Choosing operators to bound the splitting between two spin states: one C–N π bond and one C–O σ bond of cyanic acid with its O–C bond stretched to 2.95 Å

Cyanic acid (CHNO, SMILES OC#N), with its O–C bond stretched from 1.28 to 2.95 Å. Bond lengths in Å: C–N 1.14. We keep 4 electrons in 4 localized RHF/cc-pVDZ orbitals, and freeze the other 18. Filled in the mean field: 1 = σ(O–C), 2 = π(C–N). Empty: 3 = π*(C–N), 4 = σ*(O–C).

Let a_p and b_p remove an up and a down electron from orbital p, and E_pq = a_p†a_q + b_p†b_q. Then H = Σ h_pq E_pq + ½ Σ (pq|rs) (E_pq E_rs − δ_qr E_ps) is defined by these rounded integrals, with h_pq = h_qp and (pq|rs) = (qp|rs) = (rs|pq). Any others are set to zero. That can drop small repulsion integrals, apart from their mean field, which we add to h. With that and the rounding, this H is only a model of the active space. Energies are in millihartree.
h11 = −1541, h22 = −1617, h33 = −1262, h44 = −1321, h12 = 3, h14 = 272, h23 = −107, h24 = 4, h34 = 2
(11|11) = 454, (11|22) = 311, (11|33) = 351, (11|44) = 433, (22|22) = 538, (22|33) = 530, (22|44) = 261, (33|33) = 556, (33|44) = 288, (44|44) = 513
(12|12) = 18, (13|13) = 36, (14|14) = 204, (23|23) = 152, (24|24) = 8, (34|34) = 18
(11|14) = −54, (11|23) = 87, (22|12) = −2, (22|14) = −115, (22|23) = −42, (22|24) = −2, (33|14) = −137, (33|23) = −19, (33|24) = −2, (44|12) = 2, (44|14) = 81, (44|23) = 52, (44|24) = 2
(12|13) = 25, (12|14) = 2, (12|24) = −11, (12|34) = −17, (13|24) = −15, (13|34) = −24, (14|23) = −46, (14|24) = 2, (24|34) = 10

Let E₁ be the lowest energy of this finite-basis H for 4 electrons with total spin 0 (sector 1), and E₂ that for 4 electrons with total spin 1 (sector 2), in the same orbitals. To bound E₂ − E₁ we need both energies from both sides. ⟨H⟩ is linear in the moments γ_pq = ⟨E_pq⟩ and Γ(pq|rs) = ⟨E_pq E_rs⟩ − δ_qr γ_ps, the spin-free one- and two-electron reduced density matrices (RDMs). As H is real, we can take the state to be real, with γ_pq = γ_qp and Γ(pq|rs) = Γ(rs|pq) = Γ(qp|sr). Minimizing ⟨H⟩ over all values of the moments that meet a chosen set of necessary conditions is a semidefinite program, and gives a lower bound (the variational 2-RDM method, or bootstrap).

Our operators are the excitations E_pq, the triplet excitations M_pq = √6 b_p†a_q, the singlet pairs S_pq = b_q a_p + b_p a_q, the triplet pairs T_pq = √6 a_q a_p, the hole pairs S† and T†, and c_p = √2 a_p and c†. The square roots only clear fractions. Averaging a state over all directions of its spin leaves γ and Γ unchanged, so we always do so, for trial states too. Then γ and Γ determine the averages of our operators' products. Normal ordering gives
⟨E_pq†E_rs⟩ = δ_pr γ_qs + Γ(qp|rs)
⟨M_pq†M_rs⟩ = 3δ_pr γ_qs − Γ(qp|rs) − 2Γ(qs|rp)
⟨S_pq†S_rs⟩ = Γ(pr|qs) + Γ(ps|qr)
⟨T_pq†T_rs⟩ = Γ(pr|qs) − Γ(ps|qr)
For holes, add 2δ_pq w_rs + 2δ_rs w_pq − δ_ps w_rq − δ_rq w_ps to each Γ(pq|rs), where w = δ − γ.

The N-representability conditions that we impose are:
- Sum rules, two for the number of electrons and one for the total spin: in sector 1, Σ γ_pp = 4, Σ_r Γ(pq|rr) = 3γ_pq and Σ_r Γ(pr|rq) = 0, and in sector 2, Σ γ_pp = 4, Σ_r Γ(pq|rr) = 3γ_pq and Σ Γ(pq|qp) = −4.
- Box bounds: 0 ≤ γ_pp ≤ 2, 0 ≤ Γ(pp|qq) ≤ 4, and any other γ is within ±1 and Γ within ±2.
- ⟨A†A⟩ ≥ 0 for each single operator A above.
- The square O†O has ⟨O†O⟩ ≥ 0 for every real combination O of the operators in a chosen basis, so that their moment matrix ⟨A†B⟩ is positive semidefinite. It has a block for each type of operator, and the constant 1 counts as type E. Complete blocks give the P (S, T), Q (S†, T†) and G (E, M) conditions.

This H is small enough to diagonalize, so we do that first. To make a trial state for each sector, we take the main kets of its exact lowest state, and optimize and round their amplitudes. Each trial state, which we don't normalize, gives an upper bound. In its kets, pq creates the singlet pair a_p†b_q† + a_q†b_p†, pp creates a_p†b_p†, and a lone p creates a_p†.
ψ₁ = 50|11 22⟩ − 29|22 44⟩ − 9|11 33⟩ + 9|14 22⟩ + 5|33 44⟩ − 3|12 34⟩ − 2|14 33⟩ − |23 44⟩
Its energy is U₁ ≈ −4267.742, and its correlation energy, counted from its first ket, is 152. The orbitals hold 1.47, 1.93, 0.07 and 0.53 electrons.

ψ₂ = 100|22 1 4⟩ − 18|33 1 4⟩ − 11|12 3 4⟩ − 7|11 2 3⟩ + 5|44 2 3⟩ + 3|14 2 3⟩
Its energy is U₂ ≈ −4247.531, and its correlation energy, counted from its first ket, is 37. The orbitals hold 1.00, 1.91, 0.09 and 1.00 electrons. We also solve each sector with complete blocks beforehand, and use those bounds and the exact energies to decide when to stop.

Each sector's gap is its U minus its lower bound, a gain is a rise of that bound, and the window on E₂ − E₁ is the sum of the two gaps. We use one basis for both sectors. We start from an empty basis, and add 14 operators by a quick search in sector 1 that, after each solve, takes the candidate with the highest estimated gain per operator. That gives this basis:
Block S: all but S12, S13, S24 and S34
Block S†: S12†, S13†, S24†, S34†
Block T†: all but T14† and T23†
The bounds are then −4620 and −4755.

At each step we look for single operators or groups of up to three that would rule out either sector's minimizer, and shortlist them by cheap estimates that use the trial states. We try each candidate by solving both sectors again, and keep the one that narrows the window most per operator. Those that we show or work through are picked afterwards: the winner, the best for each sector alone, and a sample that favours the better ones. We give each with the lowest eigenvalue that its block would have at each sector's minimizer. It can gain only where that is negative. Choices are made before rounding, and ties or very near ties are broken arbitrarily. Gains, losses and computed bounds follow from the rounded gaps, so a very small gain or loss shows as zero. Moments, matrix entries, weights and other diagnostics are each rounded from unrounded values, so they can disagree in the last digits, or show as zero when small. Numbers are computed in floating point unless they are called proved. Proved bounds are rounded outwards, and their differences come from the printed numbers. By the minimizer we mean the optimal moments, taken near their analytic centre if they aren't unique.

The dual solution is a certificate: it writes ⟨H⟩ as the bound plus nonnegative terms, such as weighted squares. A term's slack is its value in ψ, so the slacks add up to the gap and show where the bound, or ψ, falls short. In a tight certificate, an operator's square can therefore have a large weight only if the operator nearly annihilates ψ. A certificate's split into squares isn't unique, so squares that we quote in different places can come from different splits.

Step 1. The gaps are 352 and 507. We try 19 candidates, and show 9.
The minimizer in sector 2 has Γ(14|24) = −2 (0.00 in ψ₂; coefficient 4 in ⟨H⟩, counting every term with this moment) and Γ(11|24) = −2 (0.00 in ψ₂; coefficient 0 in ⟨H⟩). For A = S12†, B = S14† and C = S44†,
⟨A†A⟩ = 2 − γ11 − γ22 + Γ(11|22) + Γ(12|21) = 0.01
⟨A†B⟩ = −γ24 + Γ(11|24) + Γ(12|41) = −4, ⟨B†B⟩ = 2 − γ11 − γ44 + Γ(11|44) + Γ(14|41) = 0
⟨A†C⟩ = 2Γ(14|24) = −4, ⟨B†C⟩ = −2γ14 + 2Γ(14|44) = −3.09, ⟨C†C⟩ = 4 − 4γ44 + 2Γ(44|44) = 0
So O = A + 0.9B + 0.9C has ⟨O†O⟩ = −19, against 0.1 in ψ₂.
add | eigenvalue in sector 1 | in sector 2 | gain in sector 1 | in sector 2
M13, M43 | −1.9 | −2.9 | 44 | 75
S12 | −6.3 | −7.2 | 24 | 27
S14† | −4.7 | −5.0 | 27 | 28
S14†, S22†, S44† | −11 | −11 | 127 | 184
S14†, S44† | −7.8 | −9.2 | 110 | 163
S22† | −6.9 | −7.2 | 28 | 16
S44† | −4.3 | −5.7 | 15 | 20
T14† | −3.1 | −2.9 | 6 | 5
T23† | −1.2 | −2.4 | 0 | 0
We keep S14† and S44†. The new certificate in sector 2 has S44† in the square of S14† + 0.26 S44† + 0.06 S24† + 0.03 S12†, with weight 119, and its cross terms with S44† supply 126 of the coefficient 162 of Γ(14|44) in ⟨H⟩.

Step 2. The gaps are 241.8 and 344. We try 16 candidates, and show 7.
Sector 2. Terms with most slack, taking at most one from each block: 106(1 + γ23) has 115; the square of T24† − 0.73 T34† − 0.73 T12† + 0.51 T13† with weight 28 has 76; the square of S23 − 0.55 S33 − 0.43 S22 + 0.1 S14 + … with weight 143 has 42.
Sector 2. The off-diagonal moments that lower the minimizer's energy most, relative to ψ₂, are Γ(11|23) = −1.89 (0.09 in ψ₂; coefficient 174 in ⟨H⟩), Γ(23|44) = −1.36 (0.09 in ψ₂; coefficient 104 in ⟨H⟩) and Γ(14|22) = 0.44 (0.00 in ψ₂; coefficient −230 in ⟨H⟩).
The minimizer in sector 2 has γ23 = −1 (0.09 in ψ₂; coefficient −214 in ⟨H⟩), γ22 = 1.77, γ33 = 0.20, Γ(22|22) = 1.54, Γ(22|23) = 0.34, Γ(22|33) = 0.08 and Γ(23|32) = 0.08. For O = M22 + M23,
⟨O†O⟩ = [3γ22 − 3Γ(22|22)] + [3γ33 − 2Γ(22|33) − Γ(23|32)] + 2[3γ23 − 3Γ(22|23)] = 0.69 + 0.36 − 8.04 = −6.99, against 0.19 in ψ₂.
add | eigenvalue 1 | eigenvalue 2 | gain 1 | gain 2
1, E23 | −0.042 | −0.42 | 0.7 | 47
E42, E43 | −0.42 | −0.058 | 20.9 | 1
M22, M23 | −1.6 | −3.5 | 25.4 | 107
S24 | −4.6 | −4.5 | 24.9 | 25
S22† | −6.6 | −6.1 | 17.2 | 21
S23† | −1.9 | −0.88 | 3.4 | 5
T14† | −2.2 | −2.4 | 0.3 | 0
We keep M22 and M23.

Step 3. The gaps are 216.4 and 237.1. We try 21 candidates, and show 7.
Sector 1. Slack in each block or other part of the certificate, leaving out any that rounds to zero: box bounds 46, single operators 16, M 4, S 33, S† 58, T† 59.
Sector 1. Terms with most slack: the square of S13† + 0.81 S12† − 0.67 S34† − 0.54 S24† + … with weight 55 has 55; the square of T24† − 0.86 T12† − 0.58 T34† + 0.43 T13† with weight 26 has 52; the square of S33 + 0.49 S22 − 0.18 S14 + 0.16 S11 + … with weight 74 has 29.
Sector 1. Off the diagonal, the energy is lowered most by Γ(11|23) = −0.84 (0.01 in ψ₁; coefficient 174 in ⟨H⟩), Γ(14|23) = 0.91 (0.08 in ψ₁; coefficient −92 in ⟨H⟩), Γ(12|43) = 1.98 (0.00 in ψ₁; coefficient −34 in ⟨H⟩) and γ14 = −0.01 (0.11 in ψ₁; coefficient 544 in ⟨H⟩).
The minimizer in sector 1 has Γ(12|14) = −2 (0.00 in ψ₁; coefficient 4 in ⟨H⟩), Γ(11|11) = 1.07, Γ(22|44) = 0.82 and Γ(24|42) = −0.25. For O = S24 + 0.8 S11,
⟨O†O⟩ = [Γ(22|44) + Γ(24|42)] + 1.28Γ(11|11) + 3.2Γ(12|14) = 0.57 + 1.37 − 6.40 = −4.46, against 2.3 in ψ₁.
add | eigenvalue 1 | eigenvalue 2 | gain 1 | gain 2
E21, E43 | −1.6 | −2.0 | 6.8 | 8.0
M13 | −4.1 | −2.6 | 4.0 | 0.0
M21 | −8.4 | −8.2 | 12.0 | 10.9
M32 | −0.29 | −0.41 | 10.2 | 9.1
S24 | −4.6 | −4.5 | 24.3 | 25.6
S23† | −2.2 | −1.0 | 2.0 | 1.6
T23† | −2.6 | −3.7 | 0.9 | 0.0
We keep S24, which takes a singlet pair from π(C–N) and σ*(O–C). The new certificate in sector 2 has S24 in the square of S14 + 0.41 S24 + 0.4 S44 + 0.2 S11, with weight 12, and its cross terms with S24 supply all of the coefficient 4 of Γ(12|14) in ⟨H⟩.

Step 4. The gaps are 192.1 and 211.5. We try 21 candidates, and show 6.
The minimizer in sector 1 has Γ(12|33) = −1.19 (0.00 in ψ₁; coefficient 0 in ⟨H⟩) and Γ(13|32) = −0.81 (0.00 in ψ₁; coefficient 0 in ⟨H⟩). For A = S23†, B = S13† and C = S34†,
⟨A†A⟩ = 2 − γ22 − γ33 + Γ(22|33) + Γ(23|32) = 0.17
⟨A†B⟩ = −γ12 + Γ(12|33) + Γ(13|32) = −1.60, ⟨B†B⟩ = 2 − γ11 − γ33 + Γ(11|33) + Γ(13|31) = 0.53
⟨A†C⟩ = −γ24 + Γ(23|34) + Γ(24|33) = −1.69, ⟨B†C⟩ = −γ14 + Γ(13|34) + Γ(14|33) = 0.09, ⟨C†C⟩ = 2 − γ33 − γ44 + Γ(33|44) + Γ(34|43) = 1.10
So O = A + 0.7B + 0.6C has ⟨O†O⟩ = −3.4, against 0.69 in ψ₁.
add | eigenvalue 1 | eigenvalue 2 | gain 1 | gain 2
E13, E42 | 0.17 | −0.42 | 0.0 | 13.4
M11 | −0.090 | −0.072 | 1.5 | 2.1
M32 | −0.30 | −0.40 | 10.4 | 9.4
S11† | −2.8 | −2.0 | 16.6 | 13.2
S23† | −2.3 | −1.2 | 5.9 | 5.5
T14†, T23† | −4.0 | −4.8 | 12.7 | 7.3
We keep S11†, which puts a singlet pair into σ(O–C). To see why S11† and S44† go together, note that S11†|22 44⟩ = S44†|11 22⟩. These kets have amplitudes −29 and 50 in ψ₁, so they cancel in S11† + 0.58 S44†. Its square averages to 0.0022 in ψ₁, against 0.95 for S11† alone. The new certificate in sector 1 has S11† in the square of S11† + 0.65 S44† + 0.27 S14† + …, with weight 44, and its cross terms with S11† supply 115 of the coefficient 204 of Γ(14|14) in ⟨H⟩.

Step 5. The gaps are 175.5 and 198.3. We try 22 candidates, and show 7.
The minimizer in sector 2 has Γ(12|22) = 2 (0.00 in ψ₂; coefficient −4 in ⟨H⟩), γ11 = 1.16, γ12 = −0.17, γ22 = 1.64, Γ(11|22) = 2.11, Γ(12|21) = −1.16 and Γ(22|22) = 1.28. For O = M21 + M22,
⟨O†O⟩ = [3γ11 − 2Γ(11|22) − Γ(12|21)] + [3γ22 − 3Γ(22|22)] + 2[3γ12 − 3Γ(12|22)] = 0.42 + 1.08 − 13.02 = −11.52, against 0.2 in ψ₂.
add | eigenvalue 1 | eigenvalue 2 | gain 1 | gain 2
E13, E24 | −1.7 | −1.9 | 7.0 | 8.0
M21 | −5.6 | −5.8 | 7.0 | 7.8
M32 | −0.34 | −0.40 | 13.4 | 12.5
M33 | −0.051 | −0.025 | 1.2 | 0.2
M43 | −1.9 | −0.21 | 0.0 | 0.0
S13 | −4.3 | −1.8 | 13.8 | 11.2
S34 | −2.1 | −3.0 | 4.2 | 5.3
We keep M32, which moves an electron from π(C–N) to π*(C–N) and flips its spin. Note that M23|11 33⟩ = −M32|11 22⟩. These kets have amplitudes −9 and 50 in ψ₁, so they cancel in M23 − 0.18 M32. Its square averages to 0.016 in ψ₁, against 0.20 for M23 alone. The new certificate in sector 1 has M32 in the square of M23 + 0.66 M22 − 0.29 M32, with weight 29, and its cross terms with M32 supply 50 of the coefficient 152 of Γ(23|23) in ⟨H⟩.

Step 6. The gaps are 162.1 and 185.8. We try 22 candidates, and show 10.
The minimizer in sector 1 has Γ(12|33) = −2 (0.00 in ψ₁; coefficient 0 in ⟨H⟩), Γ(13|32) = −2 (0.00 in ψ₁; coefficient 0 in ⟨H⟩), Γ(11|33) = 0.30, Γ(13|31) = −0.01, Γ(22|33) = 0.01 and Γ(23|32) = 0.01. For O = S13 + S23,
⟨O†O⟩ = [Γ(11|33) + Γ(13|31)] + [Γ(22|33) + Γ(23|32)] + 2[Γ(12|33) + Γ(13|32)] = 0.29 + 0.02 − 8.00 = −7.69, against 0.06 in ψ₁.
add | eigenvalue 1 | eigenvalue 2 | gain 1 | gain 2
E13, E43 | −0.10 | −0.83 | 1.8 | 11.1
E21, E43 | −1.8 | −2.0 | 7.2 | 7.9
M24 | −2.7 | −2.3 | 1.2 | 0.8
M31 | −2.2 | −0.055 | 1.5 | 0.0
M33 | −0.067 | −0.053 | 2.4 | 1.9
S13 | −4.2 | −1.8 | 12.4 | 6.2
S22† | −4.7 | −4.9 | 10.3 | 11.4
S23† | −4.2 | −1.6 | 14.7 | 6.0
T14† | −1.3 | −1.4 | 0.0 | 0.0
T14†, T23† | −4.4 | −5.4 | 12.1 | 7.6
We keep S22†, which puts a singlet pair into π(C–N). The new certificate in sector 2 has S22† in the square of S22† − 0.011 S12† + …, with weight 91, and its cross terms with S22† supply all of the coefficient −4 of Γ(12|22) in ⟨H⟩.

Step 7. The gaps are 151.8 and 174.4. We try 20 candidates, and show 6.
Sector 1. Terms with most slack: the square of T24† − 0.88 T12† − 0.6 T34† + 0.37 T13† with weight 25 has 50; the square of S13† + 0.87 S12† − 0.61 S34† − 0.55 S24† + … with weight 47 has 42.
The minimizer in sector 1 has Γ(13|42) = −2 (0.00 in ψ₁; coefficient −30 in ⟨H⟩) and Γ(12|43) = 1.98 (0.00 in ψ₁; coefficient −34 in ⟨H⟩). For A = T14† and B = T23†,
⟨A†A⟩ = 6 − 3γ11 − 3γ44 + Γ(11|44) − Γ(14|41) = 0
⟨A†B⟩ = Γ(12|43) − Γ(13|42) = 3.98, ⟨B†B⟩ = 6 − 3γ22 − 3γ33 + Γ(22|33) − Γ(23|32) = 0
So O = A − B has ⟨O†O⟩ = −8.0, against 0.03 in ψ₁.
add | eigenvalue 1 | eigenvalue 2 | gain 1 | gain 2
M11 | −0.0088 | −0.041 | 0.1 | 0.9
M43 | −0.57 | −0.40 | 0.0 | 0.0
M44 | −0.018 | −0.076 | 0.2 | 0.8
S23† | −1.2 | −1.2 | 29.6 | 31.9
S33† | −2.0 | −0.55 | 27.4 | 17.8
T14†, T23† | −4.4 | −4.5 | 12.3 | 7.8
We keep S23†, which puts a singlet pair into π(C–N) and π*(C–N). Since S23† puts an electron into the nearly full π(C–N), it nearly annihilates ψ₂, and its square averages to only 0.011 there. The new certificate in sector 2 has S23† in the square of S23† − 0.86 S22† + 0.28 S11† − 0.05 S24† + …, with weight 44, and its cross terms with S23† supply all of the coefficient 4 of γ34 in ⟨H⟩.

Step 8. The gaps are 122.2 and 142.5. We try 15 candidates, and show 8.
The minimizer in sector 1 has Γ(33|33) = 0.27 (0.06 in ψ₁). For A = M33 and B = M32,
⟨A†A⟩ = 3γ33 − 3Γ(33|33) = 0
⟨A†B⟩ = 3γ23 − 3Γ(23|33) = −0.23, ⟨B†B⟩ = 3γ22 − 2Γ(22|33) − Γ(23|32) = 5.12
So O = A + 0.04B has ⟨O†O⟩ = −0.010, against 0.048 in ψ₁.
add | eigenvalue 1 | eigenvalue 2 | gain 1 | gain 2
E13, E24 | −1.7 | −1.9 | 6.7 | 7.9
E21, E43 | −1.9 | −2.0 | 7.7 | 8.0
M21 | −0.084 | 0.10 | 0.1 | 0.0
M33 | −0.012 | −0.0048 | 0.3 | 0.1
S12 | −0.11 | −0.059 | 0.1 | 0.3
S33† | −0.65 | −0.41 | 30.3 | 31.2
T14, T23 | −4.0 | −3.4 | 8.0 | 7.9
T23† | −0.19 | −0.22 | 0.0 | 0.0
We keep S33†, which puts a singlet pair into π*(C–N). Note that S22†|33 1 4⟩ = S33†|22 1 4⟩. These kets have amplitudes −18 and 100 in ψ₂, so they cancel in S22† + 0.18 S33†. Its square averages to 0 in ψ₂, against 0.12 for S22† alone. The new certificate in sector 2 has S33† in the square of S22† − 0.34 S23† + 0.26 S33† + 0.06 S11† + …, with weight 92, and its cross terms with S33† supply 95 of the coefficient 152 of Γ(23|23) in ⟨H⟩.

Step 9. The gaps are 91.9 and 111.3. We try 14 candidates, and show 8.
Sector 1. Terms with most slack: the square of T12† + 0.32 T34† + 0.12 T13† − 0.07 T24† with weight 49 has 26; the square of S12† + 0.76 S13† − 0.52 S24† − 0.48 S34† + … with weight 45 has 22; 4.0(2 − Γ(12|43)) has 8.
Sector 1. Off the diagonal, the energy is lowered most by Γ(14|23) = 0.91 (0.08 in ψ₁; coefficient −92 in ⟨H⟩), Γ(12|43) = 2 (0.00 in ψ₁; coefficient −34 in ⟨H⟩) and Γ(14|32) = 0.29 (−0.06 in ψ₁; coefficient −92 in ⟨H⟩).
The minimizer in sector 1 has Γ(12|43) = 2 (0.00 in ψ₁; coefficient −34 in ⟨H⟩), Γ(13|42) = −1.98 (0.00 in ψ₁; coefficient −30 in ⟨H⟩), Γ(11|44) = 0.25, Γ(14|41) = −0.04, Γ(22|33) = 0.00 and Γ(23|32) = 0.00. For O = T14 − T23,
⟨O†O⟩ = [Γ(11|44) − Γ(14|41)] + [Γ(22|33) − Γ(23|32)] − 2[Γ(12|43) − Γ(13|42)] = 0.29 + 0.00 − 7.96 = −7.67, against 0.03 in ψ₁.
add | eigenvalue 1 | eigenvalue 2 | gain 1 | gain 2
E13, E24 | −1.8 | −1.9 | 7.1 | 8.0
E13, E43 | −0.018 | −0.78 | 0.0 | 14.0
M24 | −0.00020 | −0.0039 | 0.0 | 0.0
M43 | −0.48 | −0.023 | 0.0 | 0.0
S12 | −0.036 | −0.087 | 0.2 | 0.3
S34 | −0.37 | −0.58 | 0.6 | 2.0
T14, T23 | −3.8 | −3.3 | 8.0 | 8.0
T14†, T23† | −3.8 | −3.3 | 8.1 | 7.7
We keep T14 and T23.

Step 10. The gaps are 83.9 and 103.3. We try 20 candidates, and show 6.
Sector 1. Slack by part: S 5, S† 32, T 1, T† 46.
Sector 2. Slack by part: single operators 2, S 2, S† 48, T 2, T† 49.
Sector 2. Terms with most slack: the square of S13† + 0.94 S12† − 0.81 S34† − 0.51 S24† + … with weight 33 has 34; the square of T24† + 0.36 T13† − 0.24 T12† − 0.18 T34† with weight 38 has 25.
The minimizer in sector 1 has Γ(14|23) = 0.91 (0.08 in ψ₁; coefficient −92 in ⟨H⟩), γ11 = 1.45, γ33 = 0.18, Γ(14|41) = −0.04 and Γ(23|32) = 0.00. For O = E23 − 0.5 E41,
⟨O†O⟩ = [γ33 + Γ(23|32)] + 0.25[γ11 + Γ(14|41)] − Γ(14|23) = 0.18 + 0.35 − 0.91 = −0.38, against 0.37 in ψ₁.
add | eigenvalue 1 | eigenvalue 2 | gain 1 | gain 2
E14, E23, E41 | −0.62 | −0.74 | 38.8 | 40.2
E23, E32, E41 | −0.45 | −0.61 | 20.6 | 24.9
E23, E41 | −0.30 | −0.35 | 6.9 | 8.7
M24 | −0.0010 | −0.0056 | 0.0 | 0.0
M33 | −0.0013 | 0.23 | 0.0 | 0.0
T34 | −0.060 | −0.013 | 0.0 | 0.0
We keep E14, E23 and E41.

Step 11. The gaps are 45.1 and 63.1. We try 25 candidates, and show 10.
Sector 1. Terms with most slack: the square of S12† + 0.86 S13† − 0.43 S34† − 0.3 S24† + … with weight 31 has 15; the square of E23 − 0.5 E14 − 0.41 E41 with weight 69 has 9; the square of T12† − 0.69 T24† + 0.48 T13† + 0.15 T34† with weight 13 has 6.
The minimizer in sector 2 has Γ(11|23) = −0.47 (0.09 in ψ₂; coefficient 174 in ⟨H⟩), Γ(23|44) = 0.53 (0.09 in ψ₂; coefficient 104 in ⟨H⟩), γ11 = 1.05, γ33 = 0.13, γ44 = 0.95, Γ(11|11) = 0.13, Γ(11|44) = 0.89, Γ(23|32) = 0.00 and Γ(44|44) = 0.04. For O = E23 − 0.7 E44 + 0.6 E11,
⟨O†O⟩ = [γ33 + Γ(23|32)] + 0.49[γ44 + Γ(44|44)] + 0.36[γ11 + Γ(11|11)] − 1.4Γ(23|44) + 1.2Γ(11|23) − 0.84Γ(11|44) = 0.13 + 0.49 + 0.42 − 0.74 − 0.56 − 0.75 = −1.01, against 0.08 in ψ₂.
add | eigenvalue 1 | eigenvalue 2 | gain 1 | gain 2
E11 | −0.10 | −0.11 | 6.7 | 5.4
E11, E44 | −0.32 | −0.56 | 14.8 | 15.5
E33, E43 | −0.68 | −0.23 | 2.1 | 0.1
E44 | −0.19 | −0.16 | 12.4 | 8.0
M21 | −0.41 | 0.046 | 0.0 | 0.0
M33, M43 | −1.4 | −0.38 | 0.1 | 0.0
S13 | −1.2 | −0.55 | 1.1 | 0.6
S13, S34 | −1.5 | −0.89 | 6.4 | 25.5
S34 | −1.2 | −0.55 | 0.6 | 0.2
T23† | −0.43 | −0.29 | 0.0 | 0.0
We keep E44, which counts the electrons in σ*(O–C).

Step 12. The gaps are 32.7 and 55.1. We try 25 candidates, and show 8.
The minimizer in sector 1 has Γ(24|33) = −0.26 (0.00 in ψ₁; coefficient −4 in ⟨H⟩), γ33 = 0.10, Γ(22|33) = 0.01, Γ(23|32) = 0.01, Γ(23|34) = −0.10, Γ(33|44) = 0.10 and Γ(34|43) = −0.02. For O = M43 − 0.9 M23,
⟨O†O⟩ = [3γ33 − 2Γ(33|44) − Γ(34|43)] + 0.81[3γ33 − 2Γ(22|33) − Γ(23|32)] + 1.8[Γ(23|34) + 2Γ(24|33)] = 0.12 + 0.22 − 1.12 = −0.78, against 0.30 in ψ₁.
add | eigenvalue 1 | eigenvalue 2 | gain 1 | gain 2
1 | −0.046 | −0.16 | 2.8 | 7.5
E22 | −0.013 | −0.18 | 0.6 | 4.1
E32 | −0.090 | −0.11 | 7.2 | 8.8
M21 | −0.21 | −0.0076 | 0.0 | 0.0
M33, M41 | −0.080 | −1.1 | 1.9 | 16.3
M41 | −0.023 | −0.12 | 0.1 | 1.5
M43 | −0.53 | −0.064 | 0.0 | 0.0
S13, S34 | −0.81 | −0.91 | 6.7 | 25.7
We keep S13 and S34. Since S13 takes an electron from the nearly empty π*(C–N), it nearly annihilates ψ₂, and its square averages to only 0.041 there. The new certificate in sector 2 has S13 in the square of S13 − 0.32 S34 − 0.17 S24 + …, with weight 52, and its cross terms with S13 supply −33 of the coefficient −48 of Γ(13|34) in ⟨H⟩.

With 18 operators added, the gaps are 25.97 and 29.44. We stop here to keep the program small. Complete blocks would leave 7.08 and 5.48. This is what each of the earlier choices is now worth:
operators | loss in sector 1 if removed | in sector 2
S14†, S44† | 91.5 | 200.2
M22, M23 | 0.00 | 0.00
S24 | 0.94 | 2.7
S11† | 19.9 | 1.5
M32 | 0.00 | 0.00
S22† | 48.8 | 66.0
S23† | 38.1 | 64.9
S33† | 24.4 | 24.9
T14, T23 | 8.0 | 8.0
E14, E23, E41 | 53.9 | 55.9
E44 | 12.7 | 8.2

The sum-of-squares certificate for the conditions that we chose, rounded to rational numbers and verified in exact arithmetic, proves E₁ ≥ −4293.72. These are some of its main squares:
weight | operator | slack
116 | S14 + 0.61 S44 + 0.14 S11 − 0.13 S33 + … | 0.6
68 | S14† + 0.34 S44† + 0.26 S11† − 0.08 S23† + … | 0.5
63 | E23 − 0.52 E14 − 0.49 E41 − 0.26 E44 | 9.3
46 | S11† + 0.54 S44† + 0.33 S23† + 0.03 S33† + … | 0.4
Note that S14|14 22⟩ = S44|22 44⟩. These kets have amplitudes 9 and −29 in ψ₁, so they cancel in S14 + 0.31 S44. Its square averages to 0.0033 in ψ₁, against 0.10 for S14 alone.

The sum-of-squares certificate for the conditions that we chose, rounded to rational numbers and verified in exact arithmetic, proves E₂ ≥ −4276.98. These are some of its main squares:
weight | operator | slack
153 | S23 − 0.18 S33 + 0.13 S14 + 0.07 S11 + … | 0.7
81 | S22† − 0.52 S23† + 0.26 S33† − 0.03 S14† + … | 3.7
57 | S33 + 0.26 S22 + 0.18 S11 + 0.16 S44 + … | 1.6
57 | S12† + 0.46 S13† − 0.27 S34† − 0.11 S24† + … | 6.9
Note that S33|33 1 4⟩ = S22|22 1 4⟩. These kets have amplitudes −18 and 100 in ψ₂, so they cancel in S33 + 0.18 S22. Its square averages to 0 in ψ₂, against 0.12 for S33 alone.

With the trial states, we have proved −4293.72 ≤ E₁ ≤ −4267.74 and −4276.98 ≤ E₂ ≤ −4247.53, and so −9.24 ≤ E₂ − E₁ ≤ 46.19. That doesn't decide which is lower. This holds for this rounded H, and is not a bound for the real molecule. Our earlier diagonalization gave E₂ − E₁ ≈ 22.15.